15 free fermions in a floor plan of ten rectangles

· A B C D
E F G H ·
I J · · ·

The lettered columns are 3, 1, 1, 3 and 1 wide, and the rows, from the top, 2, 1 and 1 high. Spinless fermions fill the lowest 15 levels λₙ of the continuum −∇² in their union, which has hard walls. Bound each level and the total energy. Which particle numbers close a shell?

Bounds, including those on the gaps between levels, are rounded outwards (lower ones down, upper ones up). Gaps and percentages come from the printed bounds.

With area 24, the Li–Yau bound on the sum is 2π×15²/24 ≥ 58.90. Cutting the region into rectangles, and freeing each side that isn't entirely wall, lowers every level. A rectangle's levels are π² times the sum of (half-waves/length)² along x and y:

piece | size | hard on | levels/π²
AFJ | 1×4 | bottom, top | 0 + (1/4)² = 1/16; 0 + (1/2)² = 1/4; 0 + (3/4)² = 9/16; 0 + 1 = 1; too high: 1 + (1/4)² = 17/16
BCGH | 4×3 | bottom, top | 0 + (1/3)² = 1/9; (1/4)² + (1/3)² = 25/144; (1/2)² + (1/3)² = 13/36; 0 + (2/3)² = 4/9; (1/4)² + (2/3)² = 73/144; (3/4)² + (1/3)² = 97/144; (1/2)² + (2/3)² = 25/36; 0 + 1 = 1; too high: (3/4)² + (2/3)² = 145/144
D | 1×2 | right, bottom, top | (1/2)² + (1/2)² = 1/2; too high: (1/2)² + 1 = 5/4
EI | 3×2 | left, bottom, top | (1/6)² + (1/2)² = 5/18; (1/2)² + (1/2)² = 1/2; (5/6)² + (1/2)² = 17/18; too high: (1/6)² + 1 = 37/36

Hard partitions raise every level:

piece | size | levels/π²
ABCFGH | 5×3 | (1/5)² + (1/3)² = 34/225; (2/5)² + (1/3)² = 61/225; (3/5)² + (1/3)² = 106/225; (1/5)² + (2/3)² = 109/225; (2/5)² + (2/3)² = 136/225; (4/5)² + (1/3)² = 169/225; (3/5)² + (2/3)² = 181/225; (1/5)² + 1 = 26/25; (4/5)² + (2/3)² = 244/225; 1 + (1/3)² = 10/9; (2/5)² + 1 = 29/25; too high: (3/5)² + 1 = 34/25
D | 1×2 | 1 + (1/2)² = 5/4; too high: 1 + 1 = 2
EI | 3×2 | (1/3)² + (1/2)² = 13/36; (2/3)² + (1/2)² = 25/36; (1/3)² + 1 = 10/9; 1 + (1/2)² = 5/4; too high: (2/3)² + 1 = 13/9
J | 1×1 | too high: 1 + 1 = 2

Crouzeix–Raviart levels μₙ on triangles of diameter at most h give 1/λₙ ≤ 1/μₙ + (0.1893h)² (Liu). This proves λ₁₇ ≥ 11.8, which lets the Lehmann–Goerisch method turn 16 piecewise polynomial Ritz functions into lower bounds. Level by level, there are four lower bounds and two upper ones:

n | ≥ cut | ≥ enclosing 9×4 box | ≥ Liu | ≥ Lehmann | ≤ Ritz | ≤ partitioned
1 | 0.61 | 0.73 | 1.41 | 1.4239 | 1.4240 | 1.50
2 | 1.09 | 1.10 | 2.33 | 2.3565 | 2.3566 | 2.68
3 | 1.71 | 1.71 | 2.97 | 2.9993 | 2.9994 | 3.57
4 | 2.46 | 2.56 | 3.80 | 3.8417 | 3.8418 | 4.65
5 | 2.74 | 2.58 | 4.42 | 4.4737 | 4.4738 | 4.79
6 | 3.56 | 2.95 | 4.91 | 4.9653 | 4.9654 | 5.97
7 | 4.38 | 3.56 | 5.48 | 5.5444 | 5.5445 | 6.86
8 | 4.93 | 3.66 | 6.02 | 6.1119 | 6.1120 | 7.42
9 | 4.93 | 4.41 | 7.35 | 7.4749 | 7.4752 | 7.94
10 | 5.00 | 5.00 | 7.60 | 7.7213 | 7.7217 | 10.27
11 | 5.55 | 5.51 | 8.53 | 8.6748 | 8.6756 | 10.71
12 | 6.64 | 5.67 | 9.84 | 10.0559 | 10.0570 | 10.97
13 | 6.85 | 6.03 | 10.09 | 10.3189 | 10.3194 | 10.97
14 | 9.32 | 6.58 | 10.20 | 10.4274 | 10.4298 | 11.45
15 | 9.86 | 6.64 | 10.79 | 11.0313 | 11.0372 | 12.34

Below, bracketing sums the cut and partitioned columns, and the finer Liu row and the last row sum theirs. The other rows are separate runs. Rows with a polynomial degree use Lehmann–Goerisch and Ritz, on meshes that are plain or graded towards the re-entrant corners. Liu's totals are compared with the last upper bound.

method | size | total ≥ | total ≤ | gap/upper | time
bracketing | 4 and 4 pieces | 69 | 113 | 39% | –
Liu, h = 0.79 | 362 edges | 77.35 | – | 21% | 60 ms
Liu, h = 0.20 | 6056 edges | 95.74 | – | 1.7% | 0.7 s
degree 2 | 107 functions | no bound, as Ritz value 16 is 12.64 | 103.4 | – | 6 ms
degree 3 | 256 functions | 92.8 | 98.1 | 5.4% | 20 ms
degree 3, graded | 562 functions | 94.4 | 97.9 | 3.6% | 40 ms
degree 5, graded | 2486 functions | 97.421 | 97.434 | 0.013% | 0.1 s

With λ₁₆ ≥ 11.1946, the lower bounds' mean spacing is 0.651. The widest proved gaps follow eleven particles (at least 1.38, or 2.1 spacings), eight particles (at least 1.36, or 2.1 spacings) and ten particles (at least 0.953, or 1.5 spacings). Even the narrowest, after 13 particles, is at least 0.10, so all 15 levels are simple.